A lower bound worked in full for HPSi, (4e, 4o)

The model geometry is Cs, with these bond lengths in Å: Si–P 2.05; P–H 1.50. Angle: H–P–Si 61°. H is the Coulomb Hamiltonian of 4 electrons in the 4 natural orbitals of a ¹A′ CASSCF/cc-pVDZ solution, with 13 inner orbitals (11 a′, 2 a″) kept full.

Orbitals (Cs labels; main atomic weights):
1 (a′): on Si; Si 3s 69%, Si 3p 29%
2 (a″): π(Si–P); P 3p 62%, Si 3p 37%
3 (a″): π*(Si–P); Si 3p 61%, P 3p 38%
4 (a′): Si 3p

With E_pq = Σ_σ a†_pσ a_qσ, and leaving out the constant energy of the nuclei and inner orbitals, H = Σ h_pq E_pq + ½ Σ (pq|rs)(E_pq E_rs − δ_qr E_ps). The integrals below, rounded to whole millihartrees (mEh), define this finite model, whose lower bounds say nothing about the continuum. Those not related to them by permutation symmetry are zero.
h₁₁ = −1353, h₂₂ = −1144, h₃₃ = −1014, h₄₄ = −1067, h₁₄ = 7, h₂₃ = 84
(11|11) = 432, (22|22) = 336, (33|33) = 322, (44|44) = 434, (11|22) = 250, (11|33) = 300, (11|44) = 414, (22|33) = 312, (22|44) = 252, (33|44) = 292
(12|12) = 16, (13|13) = 45, (14|14) = 97, (23|23) = 84, (24|24) = 6, (34|34) = 14
(11|14) = 3, (11|23) = −74, (12|13) = −25, (12|24) = −2, (12|34) = 3, (13|24) = 5, (13|34) = −5, (14|22) = −6, (14|23) = 1, (14|33) = −5, (14|44) = 7, (22|23) = 32, (23|44) = −65, (24|34) = −8

Enclose its lowest singlet energy E by a trial state and a certificate short enough to check.

Energy bounds are rounded outwards (lower ones down, upper ones up), and floors on eigenvalues and the certificate's constant are rounded down. Gaps come from the printed energies.

The determinant Φ with occupations |2200⟩ has E₀ = 2h₁₁ + 2h₂₂ + (11|11) + (22|22) + 4(11|22) − 2(12|12) = −3258. These orthogonal functions have its spin:
E₃₂²Φ/2, with coupling to Φ (23|23) = 84, lies −2h₂₂ + 2h₃₃ − (22|22) + (33|33) − 4(11|22) + 4(11|33) + 2(12|12) − 2(13|13) = 388 above it
E₄₁²Φ/2, with coupling to Φ (14|14) = 97, lies −2h₁₁ + 2h₄₄ − (11|11) + (44|44) − 4(11|22) + 4(22|44) + 2(12|12) − 2(24|24) = 602 above it
E₃₁²Φ/2, with coupling to Φ (13|13) = 45
E₃₁²E₄₂²Φ/4, with coupling to Φ 0
On Φ and these, H − E₀ has the lower triangle [0; 84, 388; 97, 0, 602; 45, 16, 14, 680; 0, 97, 84, 6, 992]. The coefficients 1, −0.2, −0.16, −0.06, 0.03 give E ≤ −3258 − 37.1072/1.0701 ≤ −3292.67. Full CI, which is numerically exact, gives E ≤ −3292.994, so the correlation energy E₀ − E is 34.994 mEh.

On 4 electrons, H is a sum over pairs of K = (h + h′)/3 + v, where h and h′ act on the pair's two electrons and v is their repulsion. A singlet has on average 3 singlet and 3 triplet pairs. Each costs at least K's lowest eigenvalue for its spin (the D condition). The normalized pair 11 has 2×(−1353)/3 + 432 = −470.0, and 12 has (−1353 − 1144)/3 + 250 ± 16. Here are K's blocks, as rounded lower triangles, each with a floor on its eigenvalues that was proved by exact elimination.
Singlet 11, 14, 22, 23, 33, 44: [−470.0; 7.5, −295.7; 16.0, −2.8, −426.7; −35.4, 8.0, 84.9, −323.3; 45.0, −7.1, 84.0, 39.6, −354.0; 97.0, 13.2, 6.0, −11.3, 14.0, −277.3] ≥ −527.1
Singlet 12, 13, 24, 34: [−566.3; −71.0, −444.0; −5.7, 4.0, −479.0; 6.0, −7.7, −45.0, −387.7] ≥ −599.0
Triplet 12, 13, 24, 34: [−598.3; −21.0, −534.0; 1.7, 2.0, −491.0; 4.0, −2.3, −29.0, −415.7] ≥ −604.7
Triplet 14, 23: [−489.7; −2.0, −491.3] ≥ −492.7
So E ≥ −3×599.0 − 3×604.7 = −3611.1, a gap of 909% of the correlation energy.

Holes give the Q condition. The full shell has the Fock elements F₁₁ = −1353 + 432 + 2×250 − 16 + 2×300 − 45 + 2×414 − 97 = 849, F₂₂ = −1144 + 336 + 2×250 − 16 + 2×312 − 84 + 2×252 − 6 = 714, F₃₃ = −1014 + 322 + 2×300 − 45 + 2×312 − 84 + 2×292 − 14 = 973, F₄₄ = −1067 + 434 + 2×414 − 97 + 2×252 − 6 + 2×292 − 14 = 1166, F₁₄ = 2 and F₂₃ = −129, and the energy tr(h + F) = −876. Its 4 holes have −F for h and the same repulsion, and form 3 singlet and 3 triplet pairs.
Singlet 11, 14, 22, 23, 33, 44: [−134.0; 3.3, −160.7; 16.0, −2.8, −140.0; −35.4, 8.0, 106.1, −166.3; 45.0, −7.1, 84.0, 60.8, −326.7; 97.0, 9.0, 6.0, −11.3, 14.0, −343.3] ≥ −382.5
Singlet 12, 13, 24, 34: [−255.0; −56.0, −262.3; −8.7, 4.0, −368.7; 6.0, −10.7, −30.0, −407.0] ≥ −423.9
Triplet 12, 13, 24, 34: [−287.0; −6.0, −352.3; 4.7, 2.0, −380.7; 4.0, 0.7, −14.0, −435.0] ≥ −438.6
Triplet 14, 23: [−354.7; −2.0, −334.3] ≥ −354.9
So E ≥ −876 − 3×423.9 − 3×438.6 = −3463.5, a gap of 487%.

Subtracting squares first does better. Let γ_pq = ⟨E_pq⟩ and Γ_pq,rs = Σ_στ ⟨a†_pσ a†_qτ a_sτ a_rσ⟩ = Γ_qp,sr = Γ_rs,pq in a real state, so that ⟨H⟩ = Σ h_pq γ_pq + ½ Σ (pr|qs) Γ_pq,rs. ‖B‖² is ⟨B†B⟩ summed over any spin components, P†_pq = a†_p↑a†_q↓ + a†_q↑a†_p↓ (one term if p = q), and σ_pq = a†_p σ a_q with Pauli's matrices.
s₁ = ‖P†₂₂ + 0.78P†₂₃ + 0.22P†₃₃‖² = 2.2652 − 1.6084γ₂₂ − 0.6568γ₃₃ − 1.9032γ₂₃ + 0.5Γ₂₂,₂₂ + 0.6084Γ₂₃,₂₃ + 0.6084Γ₂₃,₃₂ + 0.0242Γ₃₃,₃₃ + 1.56Γ₂₂,₂₃ + 0.22Γ₂₂,₃₃ + 0.3432Γ₂₃,₃₃
s₂ = ‖P†₂₂ + 0.23P†₃₃ + 0.18P†₁₁ + 0.04P†₄₄‖² = 1.0869 − 0.0324γ₁₁ − γ₂₂ − 0.0529γ₃₃ − 0.0016γ₄₄ + 0.0162Γ₁₁,₁₁ + 0.5Γ₂₂,₂₂ + 0.02645Γ₃₃,₃₃ + 0.0008Γ₄₄,₄₄ + 0.18Γ₁₁,₂₂ + 0.0414Γ₁₁,₃₃ + 0.0072Γ₁₁,₄₄ + 0.23Γ₂₂,₃₃ + 0.04Γ₂₂,₄₄ + 0.0092Γ₃₃,₄₄
s₃ = ‖P†₁₃ − 0.69P†₁₂‖² = 2.9522 − 1.4761γ₁₁ − 0.4761γ₂₂ − γ₃₃ + 1.38γ₂₃ + 0.4761Γ₁₂,₁₂ + 0.4761Γ₁₂,₂₁ + Γ₁₃,₁₃ + Γ₁₃,₃₁ − 1.38Γ₁₂,₁₃ − 1.38Γ₁₂,₃₁
s₄ = ‖σ₁₁ + 0.01σ₂₂‖² = 3γ₁₁ + 0.0003γ₂₂ − 3Γ₁₁,₁₁ − 0.02Γ₁₂,₁₂ − 0.04Γ₁₂,₂₁ − 0.0003Γ₂₂,₂₂
s₅ = ‖P†₁₁ + 0.18P†₄₄ − 0.09P†₂₃ + 0.07P†₃₃‖² = 1.0535 − γ₁₁ − 0.0081γ₂₂ − 0.013γ₃₃ − 0.0324γ₄₄ + 0.0126γ₂₃ + 0.5Γ₁₁,₁₁ + 0.0081Γ₂₃,₂₃ + 0.0081Γ₂₃,₃₂ + 0.00245Γ₃₃,₃₃ + 0.0162Γ₄₄,₄₄ − 0.18Γ₁₁,₂₃ + 0.07Γ₁₁,₃₃ + 0.18Γ₁₁,₄₄ − 0.0126Γ₂₃,₃₃ − 0.0324Γ₂₃,₄₄ + 0.0126Γ₃₃,₄₄
s₆ = ‖σ₂₂ − 0.01σ₁₁‖² = 0.0003γ₁₁ + 3γ₂₂ − 0.0003Γ₁₁,₁₁ + 0.02Γ₁₂,₁₂ + 0.04Γ₁₂,₂₁ − 3Γ₂₂,₂₂
s₇ = ‖P†₁₁ − 0.19P†₂₂ + 0.18P†₄₄ + 0.03P†₃₃‖² = 1.0694 − γ₁₁ − 0.0361γ₂₂ − 0.0009γ₃₃ − 0.0324γ₄₄ + 0.5Γ₁₁,₁₁ + 0.01805Γ₂₂,₂₂ + 0.00045Γ₃₃,₃₃ + 0.0162Γ₄₄,₄₄ − 0.19Γ₁₁,₂₂ + 0.03Γ₁₁,₃₃ + 0.18Γ₁₁,₄₄ − 0.0057Γ₂₂,₃₃ − 0.0342Γ₂₂,₄₄ + 0.0054Γ₃₃,₄₄
s₈ = ‖P†₁₄ + 0.98P†₁₁ + 0.19P†₄₄‖² = 2.9965 − 1.9604γ₁₁ − 1.0361γ₄₄ − 2.34γ₁₄ + 0.4802Γ₁₁,₁₁ + Γ₁₄,₁₄ + Γ₁₄,₄₁ + 0.01805Γ₄₄,₄₄ + 1.96Γ₁₁,₁₄ + 0.1862Γ₁₁,₄₄ + 0.38Γ₁₄,₄₄
s₉ = ‖E₁₃ − 0.39E₁₂ + 0.17E₄₂ + 0.08E₃₁‖² = 0.0064γ₁₁ + 0.181γ₂₂ + γ₃₃ − 0.78γ₂₃ + 0.1521Γ₁₂,₂₁ + 1.0064Γ₁₃,₃₁ + 0.0289Γ₂₄,₄₂ − 0.0624Γ₁₁,₂₃ + 0.16Γ₁₁,₃₃ − 0.1326Γ₁₂,₂₄ − 0.78Γ₁₂,₃₁ + 0.34Γ₁₂,₃₄ + 0.0272Γ₁₄,₃₂

In ⟨H⟩ − 102.7s₁ − 207s₂ − 23.5s₃ − 53.4s₄ − 310s₅ − 26.6s₆ − 121s₇ − 7s₈ − 22s₉, these coefficients change:
constant: −2.2652×102.7 − 1.0869×207 − 2.9522×23.5 − 1.0535×310 − 1.0694×121 − 2.9965×7 ≥ −1003.96
γ₁₁: −1353 + 0.0324×207 + 1.4761×23.5 − 3×53.4 + 310 − 0.0003×26.6 + 121 + 1.9604×7 − 0.0064×22 ≈ −1027.23
γ₂₂: −1144 + 1.6084×102.7 + 207 + 0.4761×23.5 − 0.0003×53.4 + 0.0081×310 − 3×26.6 + 0.0361×121 − 0.181×22 ≈ −837.55
γ₃₃: −1014 + 0.6568×102.7 + 0.0529×207 + 23.5 + 0.013×310 + 0.0009×121 − 22 ≈ −929.96
γ₄₄: −1067 + 0.0016×207 + 0.0324×310 + 0.0324×121 + 1.0361×7 ≈ −1045.45
γ₁₄: 14 + 2.34×7 = 30.38
γ₂₃: 168 + 1.9032×102.7 − 1.38×23.5 − 0.0126×310 + 0.78×22 ≈ 344.28
Γ₁₁,₁₁: 216 − 0.0162×207 + 3×53.4 − 0.5×310 + 0.0003×26.6 − 0.5×121 − 0.4802×7 ≈ 153.99
Γ₁₂,₁₂: 250 − 0.4761×23.5 + 0.02×53.4 − 0.02×26.6 ≈ 239.35
Γ₁₂,₂₁: 16 − 0.4761×23.5 + 0.04×53.4 − 0.04×26.6 − 0.1521×22 ≈ 2.54
Γ₁₃,₁₃: 300 − 23.5 = 276.5
Γ₁₃,₃₁: 45 − 23.5 − 1.0064×22 ≈ −0.64
Γ₁₄,₁₄: 414 − 7 = 407
Γ₁₄,₄₁: 97 − 7 = 90
Γ₂₂,₂₂: 168 − 0.5×102.7 − 0.5×207 + 0.0003×53.4 + 3×26.6 − 0.01805×121 ≈ 90.78
Γ₂₃,₂₃: 312 − 0.6084×102.7 − 0.0081×310 ≈ 247.01
Γ₂₃,₃₂: 84 − 0.6084×102.7 − 0.0081×310 ≈ 19.01
Γ₂₄,₄₂: 6 − 0.0289×22 ≈ 5.36
Γ₃₃,₃₃: 161 − 0.0242×102.7 − 0.02645×207 − 0.00245×310 − 0.00045×121 ≈ 152.23
Γ₄₄,₄₄: 217 − 0.0008×207 − 0.0162×310 − 0.0162×121 − 0.01805×7 ≈ 209.73
Γ₁₁,₁₄: 6 − 1.96×7 = −7.72
Γ₁₁,₂₂: 16 − 0.18×207 + 0.19×121 = 1.73
Γ₁₁,₂₃: −50 + 0.18×310 + 0.0624×22 ≈ 7.17
Γ₁₁,₃₃: 45 − 0.0414×207 − 0.07×310 − 0.03×121 − 0.16×22 ≈ 7.58
Γ₁₁,₄₄: 97 − 0.0072×207 − 0.18×310 − 0.18×121 − 0.1862×7 ≈ 16.63
Γ₁₂,₁₃: −148 + 1.38×23.5 = −115.57
Γ₁₂,₂₄: −4 + 0.1326×22 ≈ −1.08
Γ₁₂,₃₁: −50 + 1.38×23.5 + 0.78×22 = −0.41
Γ₁₂,₃₄: 10 − 0.34×22 = 2.52
Γ₁₄,₃₂: 10 − 0.0272×22 ≈ 9.4
Γ₁₄,₄₄: 14 − 0.38×7 = 11.34
Γ₂₂,₂₃: 64 − 1.56×102.7 ≈ −96.21
Γ₂₂,₃₃: 84 − 0.22×102.7 − 0.23×207 + 0.0057×121 ≈ 14.49
Γ₂₂,₄₄: 6 − 0.04×207 + 0.0342×121 ≈ 1.86
Γ₂₃,₃₃: −0.3432×102.7 + 0.0126×310 ≈ −31.34
Γ₂₃,₄₄: −16 + 0.0324×310 ≈ −5.96
Γ₃₃,₄₄: 14 − 0.0092×207 − 0.0126×310 − 0.0054×121 ≈ 7.54
Sharing each, unrounded, among its equal moments gives new integrals, and a new K.
Singlet 11, 14, 22, 23, 33, 44: [−376.83; 1.70, −193.89; 1.73, −2.83, −376.80; 5.07, 7.70, 13.12, −323.16; 7.58, −7.07, 14.49, 58.99, −315.52; 16.63, 15.18, 1.86, −4.21, 7.54, −277.52] ≥ −380.19
Singlet 12, 13, 24, 34: [−379.71; −0.61, −376.54; −1.48, 4.00, −370.30; 2.26, −4.94, −15.62, −352.47] ≥ −379.96
Triplet 12, 13, 24, 34: [−384.78; −0.20, −375.26; 0.40, 2.00, −381.03; 0.26, −5.06, 0.38, −380.47] ≥ −384.85
Triplet 14, 23: [−373.89; −1.70, −361.17] ≥ −374.12
So E ≥ −1003.96 − 3×380.19 − 3×384.85 = −3299.08, a gap of 17%, and with the short trial state −3299.08 ≤ E ≤ −3292.67.

What each square buys, with the weights optimized afresh each time:
square | E ≥ with those up to it | E ≥ with all but it
s₁ | −3454.0 | −3384.0
s₂ | −3415.2 | −3327.8
s₃ | −3378.8 | −3319.5
s₄ | −3369.5 | −3370.9
s₅ | −3313.6 | −3332.1
s₆ | −3312.7 | −3312.9
s₇ | −3306.0 | −3310.6
s₈ | −3302.4 | −3303.1
s₉ | −3298.6 | −3302.4

A semidefinite program over all squares of aa, a†a† and a†a (DQG) certifies −3294.356 (a gap of 3.9%, in 0.03 s). Adding T1 and T2′, the sums of two squares of cubic operators whose three-electron terms cancel, gives −3292.995 (exact but for rounding).